An expectation value from energy bounds for a sech-type well on the line

(a) A particle on the line has H = −d²/dx² + V with V = sech⁴x − 60 sech⁶x (ħ²/2m = 1). E₀ is its lowest energy. Enclose ⟨sech²x⟩₀, the average in the eigenstate of energy E₀.
(b) As in (a), with V = 2 sech⁴x − 60 sech⁶x.
(c) As in (a), with V = 10 sech⁴x − 60 sech⁶x.

Bounds are rounded outwards (lower ones down, upper ones up). Gaps and percentages come from the rounded numbers as printed.

(a) The ground state has no node, so work among even states. Put y = sech²x ∈ (0, 1], so that y′ = −2y tanh x, tanh²x = 1 − y and V = y² − 60y³.

If H + λO ≥ e, then E₀ + λ⟨O⟩₀ ≥ e. With an upper bound on E₀, each sign of λ bounds ⟨O⟩₀ from one side. Here O = y. The state ψ = (sech x)^a has ⟨yⁿ⁺¹⟩/⟨yⁿ⟩ = 2(a + n)/(2a + 2n + 1), and kinetic energy a²/(2a + 1). So ⟨H⟩ = a²/(2a + 1) + 4a(a + 1)/((2a + 1)(2a + 3)) − 480a(a + 1)(a + 2)/((2a + 1)(2a + 3)(2a + 5)), which has a minimum near a = 11.4, and a = 11 gives E₀ ≤ 121/23 + 528/575 − 18304/345 = −80861/1725 < −46.875. That decimal is used below.

For real W(x), integrating ‖ψ′ + Wψ‖² by parts gives H = A†A + U, with A = d/dx + W and U = V + W′ − W². As A†A ≥ 0, H ≥ inf U, and a number lies under U if the difference can be written with no negative term.

With λ = 13, V becomes 13y + y² − 60y³. For W = (34y/3) tanh x,
  W′ = 34y² − 68y/3 and W² = 1156y²/9 − 1156y³/9
  U = −29y/3 − 841y²/9 + 616y³/9
  U + 279/8 = 279/8 − 29y/3 − 841y²/9 + 616y³/9 = (616/9)y(y − 19/20)² + (183/5)(y − 527/540)² + 7781/486000 ≥ 0
so H + 13O ≥ −279/8 = −34.875. Hence ⟨O⟩₀ ≥ (−279/8 + 46.875)/13 = 12/13 > 0.9230.

With λ = −13, V becomes −13y + y² − 60y³. For W = (97/15 + 37y/6) tanh x,
  W′ = 37y²/2 − 88y/15 and W² = 9409/225 + 8536y/225 − 7511y²/180 − 1369y³/36
  U = −9409/225 − 12781y/225 + 11021y²/180 − 791y³/36
  U + 1781/30 = (1 − y)[(791/36)(y − 3533/3955)² + 731/47460] ≥ 0
so H − 13O ≥ −1781/30 > −59.3667. Hence ⟨O⟩₀ ≤ (−1781/30 + 46.875)/(−13) = 1499/1560 < 0.9609.

So 0.9230 ≤ ⟨sech²x⟩₀ ≤ 0.9609, a gap of 66% of the observable's standard deviation (0.0576). Numerically (uncertified) ⟨sech²x⟩₀ ≈ 0.95779. On the same scale the lower bound misses it by 60%, and the upper by 5.4%.

(b) Put y = sech²x ∈ (0, 1], so that y′ = −2y tanh x, tanh²x = 1 − y and V = 2y² − 60y³.

The state ψ = (sech x)^a has ⟨yⁿ⁺¹⟩/⟨yⁿ⟩ = 2(a + n)/(2a + 2n + 1), and kinetic energy a²/(2a + 1). So ⟨H⟩ = a²/(2a + 1) + 8a(a + 1)/((2a + 1)(2a + 3)) − 480a(a + 1)(a + 2)/((2a + 1)(2a + 3)(2a + 5)), which has a minimum near a = 11.3, and a = 11 gives E₀ ≤ 121/23 + 1056/575 − 18304/345 = −79277/1725 < −45.957. That decimal is used below.

With λ = 13, V becomes 13y + 2y² − 60y³. For W = (47/10 + 27y/4) tanh x,
  W′ = 81y²/4 − 44y/5 and W² = 2209/100 + 1034y/25 − 1431y²/80 − 729y³/16
  U = −2209/100 − 929y/25 + 3211y²/80 − 231y³/16
  U + 671/20 = 573/50 − 929y/25 + 3211y²/80 − 231y³/16 = (1 − y)[(231/16)(y − 1028/1155)² + 53/2310] ≥ 0
so H + 13O ≥ −671/20 = −33.55. Hence ⟨O⟩₀ ≥ (−671/20 + 45.957)/13 = 12407/13000 > 0.9543.

With λ = −13, V becomes −13y + 2y² − 60y³. For W = (25y/2) tanh x,
  W′ = 75y²/2 − 25y and W² = 625y²/4 − 625y³/4
  U = −38y − 467y²/4 + 385y³/4
  U + 1179/20 = 1179/20 − 38y − 467y²/4 + 385y³/4 = (y − 19/20)²(87111/2240 + 385y/4) + (61009/2240)(y − 4623/4940)² ≥ 0
so H − 13O ≥ −1179/20 = −58.95. Hence ⟨O⟩₀ ≤ (−1179/20 + 45.957)/(−13) = 12993/13000 < 0.9995.

So 0.9543 ≤ ⟨sech²x⟩₀ ≤ 0.9995, a gap of 78% of the observable's standard deviation (0.0580). Numerically (uncertified) ⟨sech²x⟩₀ ≈ 0.95748. On the same scale the lower bound misses it by 5.5%, and the upper by 72%.

(c) Put y = sech²x ∈ (0, 1], so that y′ = −2y tanh x, tanh²x = 1 − y and V = 10y² − 60y³.

The state ψ = (sech x)^a has ⟨yⁿ⁺¹⟩/⟨yⁿ⟩ = 2(a + n)/(2a + 2n + 1), and kinetic energy a²/(2a + 1). So ⟨H⟩ = a²/(2a + 1) + 40a(a + 1)/((2a + 1)(2a + 3)) − 480a(a + 1)(a + 2)/((2a + 1)(2a + 3)(2a + 5)), which has a minimum near a = 10.6, and a = 11 gives E₀ ≤ 121/23 + 1056/115 − 18304/345 = −13321/345 < −38.611. That decimal is used below.

With λ = 28, V becomes 28y + 10y² − 60y³. For W = (3 + 20y/3 + y²/3) tanh x,
  W′ = −31y/3 + 56y²/3 + 5y³/3 and W² = 9 + 31y + 58y²/9 − 42y³ − 13y⁴/3 − y⁵/9
  U = −9 − 40y/3 + 200y²/9 − 49y³/3 + 13y⁴/3 + y⁵/9
  U + 12 = (1 − y)²[(121/27)(y − 9/11)² + 2y²/27 + y³/9] ≥ 0
so H + 28O ≥ −12. Hence ⟨O⟩₀ ≥ (−12 + 38.611)/28 = 26611/28000 > 0.9503.

With λ = −11, V becomes −11y + 10y² − 60y³. For W = (35y/3) tanh x,
  W′ = 35y² − 70y/3 and W² = 1225y²/9 − 1225y³/9
  U = −103y/3 − 820y²/9 + 685y³/9
  U + 149/3 = 149/3 − 103y/3 − 820y²/9 + 685y³/9 = (y − 19/20)²(107/2 + 685y/9) + (3319/2400 − 989y/720) ≥ 0
so H − 11O ≥ −149/3 > −49.6667. Hence ⟨O⟩₀ ≤ (−149/3 + 38.611)/(−11) = 33167/33000 < 1.0051.

So 0.9503 ≤ ⟨sech²x⟩₀ ≤ 1.0051, a gap of 89% of the observable's standard deviation (0.0617). Numerically (uncertified) ⟨sech²x⟩₀ ≈ 0.95478. On the same scale the lower bound misses it by 7.3%, and the upper by 82%.